The best shape of cluster for the spinless t–V model on the square bilayer at n = 1/2

Spinless fermions move on an infinite two-dimensional lattice with sites A and B in each cell. Each cell's bonds, with the far end's cell offset in brackets, are of two types:
  α: A–A(1,0), B–B(1,0), A–A(0,1), B–B(0,1), with t = 1, V = 2
  β (between the layers): A–B, with t = 0.5, V = 1
Each site has five bonds.

  H = Σ_bonds [−t T_ij + V q_i q_j],

with T_ij = c†_i c_j + h.c. and q_i = n_i − ½. There are n = 1/2 fermions per site, or 1 per cell, and e is the ground-state energy per site.

Which of these clusters of nine sites gives the highest lower bound on e? Sites are named by position, so B10 is site B of cell (1,0).
  (a) A02 B02 A12 A20 A21 A22 B22 A23 A32
  (b) A00 A01 A02 A11 A20 A21 B21 A22 A31
  (c) A01 A02 B02 A03 A10 A11 A12 A20 A22
  (d) A01 B01 A02 A10 A11 A12 A21 B21 A22
  (e) A00 B00 A01 B01 A02 B10 B11 B20 B21
  (f) A00 A01 B01 A02 A03 A10 A11 A12 A13
  (g) A00 B00 A01 B01 A02 A10 A11 B11 A12
  (h) A00 B00 A01 B01 A02 B10 A11 B11 A12
  (i) A00 B00 A01 B01 A02 A10 B10 A11 B11

Bounds are rounded outwards (lower ones down, upper ones up). Gaps come from the printed numbers.

Averaging a ground state over the lattice's symmetries keeps its energy and gives equivalent terms equal means. All sites are equivalent. So if a cluster operator h has the same total coefficient, for each type of term, as one cell of H, then 2e = ⟨h⟩, which is at least the lowest level λ of h over all sectors of particle number. Particle–hole symmetry makes a chemical potential unnecessary. A cluster's means refer to the lowest state of h, or to a mixture if there are several. A cell has four α bonds and one β bond, so with the sites numbered as listed, equal weights are:
cluster | bonds | shape | weight of a bond (α, β) | of a site
(a) | α 13 36 45 56 68 69, β 12 67 | tree | 2/3, 1/2 | 2/9
(b) | α 12 23 24 46 56 68 69, β 67 | tree | 4/7, 1 | 2/9
(c) | α 12 16 24 27 56 58 67 79, β 23 | 4-ring, five dangling sites | 1/2, 1 | 2/9
(d) | α 13 15 36 45 56 57 69 79, β 12 78 | two 4-rings, three dangling sites | 1/2, 1/2 | 2/9
(e) | α 13 24 26 35 47 67 68 79 89, β 12 34 | three 4-rings, one dangling site | 4/9, 1/2 | 2/9
(f) | α 12 16 24 27 45 48 59 67 78 89, β 23 | three 4-rings, one dangling site | 2/5, 1 | 2/9
(g) | α 13 16 24 35 37 48 59 67 79, β 12 34 78 | four 4-rings | 4/9, 1/3 | 2/9
(h) | α 13 24 26 35 37 48 59 68 79, β 12 34 78 | four 4-rings | 4/9, 1/3 | 2/9
(i) | α 13 16 24 27 35 38 49 68 79, β 12 34 67 89 | six 4-rings, one dangling site | 4/9, 1/4 | 2/9

Upper bounds come from trial states. Uncorrelated sites, filled at random, have energy 0. A Hartree–Fock state in a doubled cell (densities that differ by up to 0.87 on equivalent sites) gives e ≤ −1.3937. Separate strips holding 13/15 of the bonds, in matrix-product states of bond dimension 50, give e ≤ −1.2313. A gap is the distance from a lower bound to −1.3937, relative to the energy 1.3937 gained over the uncorrelated sites.

N lists the particle numbers in one optimal mixture, with uncertified probabilities.
cluster | equal weights | optimized weights | gap | N | seconds
(a) | −1.8739 | −1.5674 | 12% | 2 (0.04), 3 (0.45), 4 (0.01), 5 (0.01), 6 (0.45), 7 (0.04) | 0.3
(b) | −1.6689 | −1.5793 | 13% | 2 (0.461), 3 (0.030), 4 (0.006), 5 (0.007), 6 (0.030), 7 (0.461), others (0.005) | 0.2
(c) | −1.8420 | −1.6174 | 16% | 3 (0.09), 4 (0.41), 5 (0.41), 6 (0.09) | 0.4
(d) | −1.7052 | −1.6035 | 15% | 4 (0.50), 5 (0.50) | 0.3
(e) | −1.7406 | −1.6245 | 17% | 4 (0.50), 5 (0.50) | 0.6
(f) | −1.7032 | −1.5767 | 13% | 3 (0.04), 4 (0.46), 5 (0.46), 6 (0.04) | 0.5
(g) | −1.7374 | −1.5832 | 14% | 4 (0.500), 5 (0.499), others (0.001) | 0.6
(h) | −1.7030 | −1.6318 | 17% | 3 (0.02), 4 (0.48), 5 (0.48), 6 (0.02) | 0.6
(i) | −1.6968 | −1.6286 | 17% | 3 (0.03), 4 (0.47), 5 (0.47), 6 (0.03) | 0.4

Cluster (a) is best after optimization, while with equal weights (b) is best. More bonds do not settle it: (i) has 13, against 8 in (a). Reweighting helps (a) most, by 0.3065.

The weights of (h) round to
  h = −0.85 T_13 − 0.14 T_24 − 0.03 T_26 − 0.87 T_35 − 0.85 T_37 − 0.14 T_48 − 0.55 T_59 − 0.02 T_68 − 0.55 T_79 − 0.06 T_12 − 0.35 T_34 − 0.09 T_78 + 0.26 q_1 q_3 + 0.04 q_2 q_4 + 0.02 q_2 q_6 + 3.34 q_3 q_5 + 3.6 q_3 q_7 + 0.08 q_4 q_8 + 0.19 q_5 q_9 + 0.13 q_6 q_8 + 0.34 q_7 q_9 − 0.11 q_1 q_2 + 1.27 q_3 q_4 − 0.16 q_7 q_8.
With 0, 1, 2, … fermions the lowest levels are about 2.25, −2.66, −3.14, −3.263, −3.264, −3.264, −3.263, −3.14, −2.66, 2.25. The proved minimum gives e ≥ −3.2639/2 ≥ −1.6320. A separate certificate, not shown, has less rounded coefficients, and its own minimum over all particle numbers gives −1.6318.

The weights of (f) round to
  h = −0.58 T_12 − 0.2 T_16 − 0.69 T_24 − 0.78 T_27 − 0.26 T_45 − 0.5 T_48 − 0.13 T_59 − 0.2 T_67 − 0.48 T_78 − 0.18 T_89 − 0.5 T_23 + 1.08 q_1 q_2 − 0.7 q_1 q_6 + 2.51 q_2 q_4 + 2.39 q_2 q_7 + 0.19 q_4 q_5 + 0.83 q_4 q_8 − 0.23 q_5 q_9 + 0.71 q_6 q_7 + 0.58 q_7 q_8 + 0.64 q_8 q_9 + q_2 q_3.
The levels are about 2.25, −1.89, −3.05, −3.153, −3.154, −3.154, −3.153, −3.05, −1.89, 2.25. The proved minimum gives e ≥ −3.1536/2 = −1.5768. A separate certificate with less rounded coefficients gives −1.5767.

For (a), h is the sum over rows of the coefficient times the average of the operators.
operators | equal share | mean at equal shares (uncertified) | optimized coefficient, rounded
T_ij on α bonds, total −4:
  T_13 | 1/6 | 0.82 | −0.19
  T_36 | 1/6 | 0.28 | −0.75
  T_45 | 1/6 | 0.92 | −0.18
  T_56 | 1/6 | 0.25 | −0.75
  T_68, T_69 | 1/3 | 0.52 | −2.13
T_ij on β bonds, total −0.5:
  T_12 | 1/2 | 0.34 | 0
  T_67 | 1/2 | 0.16 | −0.5
q_i q_j on α bonds, total 8:
  q_1 q_3 | 1/6 | −0.22 | −0.08
  q_3 q_6 | 1/6 | −0.10 | 3.5
  q_4 q_5 | 1/6 | −0.24 | −0.08
  q_5 q_6 | 1/6 | −0.08 | 3.5
  q_6 q_8, q_6 q_9 | 1/3 | −0.17 | 1.16
q_i q_j on β bonds, total 1:
  q_1 q_2 | 1/2 | −0.12 | 0
  q_6 q_7 | 1/2 | −0.13 | 1
The levels are about 2.25, −3.133, −3.137, −3.137, −3.134, −3.134, −3.137, −3.137, −3.133, 2.25. The proved minimum gives e ≥ −3.1373/2 ≥ −1.5687. A separate certificate with less rounded coefficients gives −1.5674. Equal weights let ⟨T_45⟩ exceed ⟨T_56⟩ by 0.67, and the optimum brings both to about 0.37. Site 2 ends up unused.

The gap 0.1737 of (a) splits among the terms of H by the difference of their uncertified means:
term | coefficient per site | mean in the bound | in the best trial state | part of the gap
T_ij on α bonds | −2 | 0.36576 | 0.23112 | 0.2693
T_ij on β bonds | −0.25 | 0.18013 | 0.09829 | 0.0205
q_i q_j on α bonds | 4 | −0.17742 | −0.20276 | −0.1014
q_i q_j on β bonds | 0.5 | −0.16218 | −0.19182 | −0.0148
These approximate parts add up to 0.1736.

Two shapes can share H, each adding its own λ. Pairing (a) with (d) gives −1.5629 and with (f) −1.5657, and pairing it with (b), (c), (e), (g), (h) or (i) gains nothing at this precision.

Result: −1.5629 ≤ e ≤ −1.3937, a gap of 12%. The lower bound comes from pairing (a) with (d), by a separate certificate that is not shown.

With V tripled, the optimized bounds become (a) −3.5350, (b) −3.5424, (c) −3.5461, (d) −3.5363, (e) −3.5607, (f) −3.5377, (g) −3.5276, (h) −3.5642 and (i) −3.5629, so now (g) is best.